Building Bazley's bound for ¹Σ⁺, ³Σ⁺ and ³Π in He₂H₂⁴⁺ (line, R = 2.5 bohr)

Two electrons move in the continuum around fixed nuclei: He(1), H(1), He(2) and H(2) lie on a line in that order, with spacing R, where R = 2.5. In atomic units Ĥ = h₁ + h₂ + 1/r₁₂, with h = −∇²/2 − 2/r_He(1) − 1/r_H(1) − 2/r_He(2) − 1/r_H(2). Energies omit the nuclear repulsion, 3·2/2.5 + 1/5 + 4/5 + 2/7.5 ≈ 3.667. The point group is C∞v, of whose rotations about the z axis only multiples of 45° are used to sort the states. In each of the sectors ¹Σ⁺ (totally symmetric), ³Σ⁺ and ³Π (transforming like x), the levels are E₀ ≤ E₁ ≤ …, with each multiplet counted once. Which configurations carry the lower bound on E₀?

Bounds are rounded outwards (lower ones down, upper ones up), and M's diagonal is rounded up with a margin. Gaps and percentages come from the printed numbers.

The states of h below −0.83 are counted by the eigenvalues above 1 of its Birman–Schwinger kernel. Expanding that in 2024 Sturmians, with a bound on the rest, shows that eigenvalue number 25 is at most 0.979, so there are only 24: 10×σ + 5×π + 2×δ. Gaussian orbitals |i⟩ approximate those, and 3×π + 4×σ more, marked °, allow for correlation. Bounds on their residuals prove h ≥ Σ eᵢ|i⟩⟨i| − 0.83(1 − P), where P projects on all 34. These are the main ones used below, with their radius about the centre of charge, their mean inverse distance from each kind of centre (which shows where they sit) and their e:

orbital | √⟨r²⟩ | ⟨1/r_He(1)⟩ | ⟨1/r_H(1)⟩ | ⟨1/r_He(2)⟩ | ⟨1/r_H(2)⟩ | e
1σ | 1.85 | 0.20 | 0.41 | 1.99 | 0.40 | −3.2088
2σ | 3.35 | 1.97 | 0.42 | 0.21 | 0.14 | −2.9517
3σ | 1.70 | 0.44 | 1.14 | 0.46 | 0.22 | −2.1871
4σ | 3.83 | 0.17 | 0.27 | 0.53 | 0.99 | −1.7765
1π | 2.5 | 0.25 | 0.43 | 0.52 | 0.28 | −1.5924
5σ | 2.6 | 0.43 | 0.52 | 0.55 | 0.26 | −1.4395
2π | 3.3 | 0.44 | 0.39 | 0.33 | 0.22 | −1.4058
7σ | 4.5 | 0.46 | 0.28 | 0.26 | 0.24 | −1.1920
3π | 3.7 | 0.35 | 0.35 | 0.33 | 0.28 | −1.1442
4π | 4.5 | 0.21 | 0.26 | 0.34 | 0.24 | −0.9672
12σ° | 4.4 | 0.56 | 0.44 | 0.39 | 0.41 | −0.6519
8π° | 3.6 | 0.30 | 0.37 | 0.70 | 0.27 | −0.4642

Without repulsion a configuration has its bare energy, the sum of its e. A state with an electron outside P is only known to lie above −3.2088 − 0.83 = −4.0388, a ceiling on every bound from these orbitals. Bazley's projection restores part of the repulsion: by Cauchy–Schwarz, 1/r₁₂ is at least the operator that is (Q r₁₂ Q)⁻¹ on a set Q of configurations and 0 elsewhere, so that replacement lowers every level. A bound is set either by an eigenvalue of the matrix inside Q or by something left outside. Q starts from the lowest configuration. Each later step adds the lowest one outside if that holds the bound down, and otherwise the one that gains most at that step. The first few give a certificate: with their bare energies D on a diagonal and a rounded matrix M ≥ Q r₁₂ Q, completing squares in D + M⁻¹ − x leaves as many negative ones as there are eigenvalues below x. That is done with the exact M⁻¹ and shown rounded, without terms under 0.0005, and rounding M and x can leave it a little below the table's row for the same configurations. The conclusions use each table's last row, and not these short certificates.

¹Σ⁺ has 14·15/2 (σ⊗σ) + 8·9/2 (π⊗π) + 2·3/2 (δ⊗δ) = 144 configurations. From above, 256 correlated Gaussians give −5.9453, which leaves 0.4723 to recover from bare (1σ)².

added to Q | its bare energy | bound set by | E₀ ≥ | recovered
(1σ)² | −3.2088 − 3.2088 = −6.4176 | 1σ 2σ | −6.1605 | 54.4%
1σ 2σ | −3.2088 − 2.9517 = −6.1605 | Q's matrix | −5.9594 | 97.0%
1σ 3σ | −3.2088 − 2.1871 = −5.3959 | Q's matrix | −5.9585 | 97.2%
2σ 3σ | −2.9517 − 2.1871 = −5.1388 | Q's matrix | −5.9577 | 97.4%
1σ 5σ | −3.2088 − 1.4395 = −4.6483 | Q's matrix | −5.9573 | 97.5%
2σ 4σ | −2.9517 − 1.7765 = −4.7282 | Q's matrix | −5.9570 | 97.5%
1σ 7σ | −3.2088 − 1.1920 = −4.4008 | Q's matrix | −5.9567 | 97.6%
all 144 |  | Q's matrix | −5.9553 | 97.9%

For the first three, with x = −5.959:

rows of M | rows of M⁻¹, to four decimals | diagonal of D + M⁻¹ − x
1.108  −0.089  −0.199 | 0.9168  0.0212  0.0701 | 0.4582
−0.089  4.965  −0.334 | 0.0212  0.2036  0.0267 | 0.0021
−0.199  −0.334  2.703 | 0.0701  0.0267  0.3784 | 0.9415

The quadratic form is about 0.942(v₃ + 0.074v₁ + 0.028v₂)² + 0.453(v₁ + 0.042v₂)² + 0.0005v₂². Outside Q nothing is below (2σ)² at −5.9034, so E₀ ≥ −5.959, against the table's −5.9585. Ignoring everything outside Q, (1σ)² alone, with its own ⟨r₁₂⟩, would give the false −6.4176 + 1/1.107 ≈ −5.514.

³Σ⁺ has 14·13/2 (σ⊗σ) + 8·7/2 (π⊗π) + 2·1/2 (δ⊗δ) = 120 configurations. From above, 256 correlated Gaussians give −5.9452, which leaves 0.2153 to recover from bare 1σ 2σ.

added to Q | its bare energy | bound set by | E₀ ≥ | recovered
1σ 2σ | −3.2088 − 2.9517 = −6.1605 | Q's matrix | −5.9593 | 93.5%
1σ 3σ | −3.2088 − 2.1871 = −5.3959 | Q's matrix | −5.9585 | 93.8%
2σ 3σ | −2.9517 − 2.1871 = −5.1388 | Q's matrix | −5.9576 | 94.2%
1σ 5σ | −3.2088 − 1.4395 = −4.6483 | Q's matrix | −5.9572 | 94.4%
2σ 4σ | −2.9517 − 1.7765 = −4.7282 | Q's matrix | −5.9569 | 94.6%
1σ 7σ | −3.2088 − 1.1920 = −4.4008 | Q's matrix | −5.9566 | 94.7%
1σ 12σ° | −3.2088 − 0.6519 = −3.8607 | Q's matrix | −5.9563 | 94.8%
all 120 |  | Q's matrix | −5.9552 | 95.4%

For the first three, with x = −5.959:

rows of M | rows of M⁻¹, to four decimals | diagonal of D + M⁻¹ − x
4.98  −0.32  −0.30 | 0.2035  0.0229  0.0204 | 0.0020
−0.32  2.82  0.02 | 0.0229  0.3572  −0.0001 | 0.9203
−0.30  0.02  2.97 | 0.0204  −0.0001  0.3388 | 1.1590

The quadratic form is about 1.159(v₃ + 0.018v₁)² + 0.920(v₂ + 0.025v₁)² + 0.0011v₁². Outside Q nothing is below 1σ 4σ at −4.9853, so E₀ ≥ −5.959, against the table's −5.9576.

³Π has 14·8 (σ⊗π) + 8·2 (π⊗δ) = 128 configurations. From above, 256 correlated Gaussians give −4.4359, which leaves 0.3653 to recover from bare 1σ 1π.

added to Q | its bare energy | bound set by | E₀ ≥ | recovered
1σ 1π | −3.2088 − 1.5924 = −4.8012 | 1σ 2π | −4.6146 | 51.1%
1σ 2π | −3.2088 − 1.4058 = −4.6146 | 2σ 1π | −4.5441 | 70.4%
2σ 1π | −2.9517 − 1.5924 = −4.5441 | Q's matrix | −4.4531 | 95.3%
1σ 4π | −3.2088 − 0.9672 = −4.1760 | Q's matrix | −4.4516 | 95.7%
1σ 3π | −3.2088 − 1.1442 = −4.3530 | Q's matrix | −4.4500 | 96.1%
1σ 8π° | −3.2088 − 0.4642 = −3.6730 | Q's matrix | −4.4490 | 96.4%
3σ 2π | −2.1871 − 1.4058 = −3.5929 | Q's matrix | −4.4482 | 96.6%
all 128 |  | Q's matrix | −4.4425 | 98.2%

For the first four, with x = −4.454:

rows of M | rows of M⁻¹, to four decimals | diagonal of D + M⁻¹ − x
2.62  −0.76  −0.04  −0.51 | 0.4174  0.0838  0.0040  0.0580 | 0.0702
−0.76  4.02  −0.01  −0.34 | 0.0838  0.2673  0.0014  0.0321 | 0.1067
−0.04  −0.01  4.49  −0.01 | 0.0040  0.0014  0.2228  0.0011 | 0.1327
−0.51  −0.34  −0.01  4.16 | 0.0580  0.0321  0.0011  0.2501 | 0.5281

The quadratic form is about 0.528(v₄ + 0.110v₁ + 0.061v₂ + 0.002v₃)² + 0.133(v₃ + 0.029v₁ + 0.010v₂)² + 0.105(v₂ + 0.766v₁)² + 0.0022v₁². Outside Q nothing is below 2σ 2π at −4.3575, so E₀ ≥ −4.454, against the table's −4.4516. Ignoring everything outside Q, 1σ 1π alone, with its own ⟨r₁₂⟩, would give the false −4.8012 + 1/2.607 ≈ −4.418. Using only M's diagonal would give −4.420, which is 0.0159 above the upper bound.

Taking out of the full Q every configuration with an orbital of one symmetry lowers the bounds by:

orbitals | ¹Σ⁺ | ³Σ⁺ | ³Π
σ | 0.4623 (to bare (1σ)²) | 0.2053 (to bare 1σ 2σ) | 0.3587 (to bare 1σ 1π)
π | 0.0001 | 0.0001 | 0.3587 (to bare 1σ 1π)
δ | under 0.0001 | under 0.0001 | 0.0007

The full bounds took 48 s. In the vector that attains each (uncertified), the slack comes from the projected repulsion and from replacing h by e. Those two parts reach from the unrounded bound up to that vector's own true energy, and so need not add up to the gap to the Gaussians' upper bound. That gap is also given relative to the ionization energy (the ion's ground energy, from a separate trial function, less this level's upper bound: −3.204 + 5.945 = 2.741 for ¹Σ⁺, −3.204 + 5.945 = 2.741 for ³Σ⁺, −3.204 + 4.435 = 1.231 for ³Π).

sector | leading weights | true − projected repulsion | ⟨h₁ + h₂⟩ − bare | gap
¹Σ⁺ | 1σ 2σ 0.997, (1σ)² 0.0014, 1σ 3σ 0.00053 | 0.2048 − 0.2046 = 0.0002 | 0.0100 | 0.0100 (0.36%)
³Σ⁺ | 1σ 2σ 0.999, 1σ 3σ 0.00051, 2σ 3σ 0.00024 | 0.2046 − 0.2044 = 0.0002 | 0.0100 | 0.0100 (0.36%)
³Π | 1σ 1π 0.586, 1σ 2π 0.394, 1σ 3π 0.013 | 0.2764 − 0.2743 = 0.0021 | 0.0052 | 0.0066 (0.54%)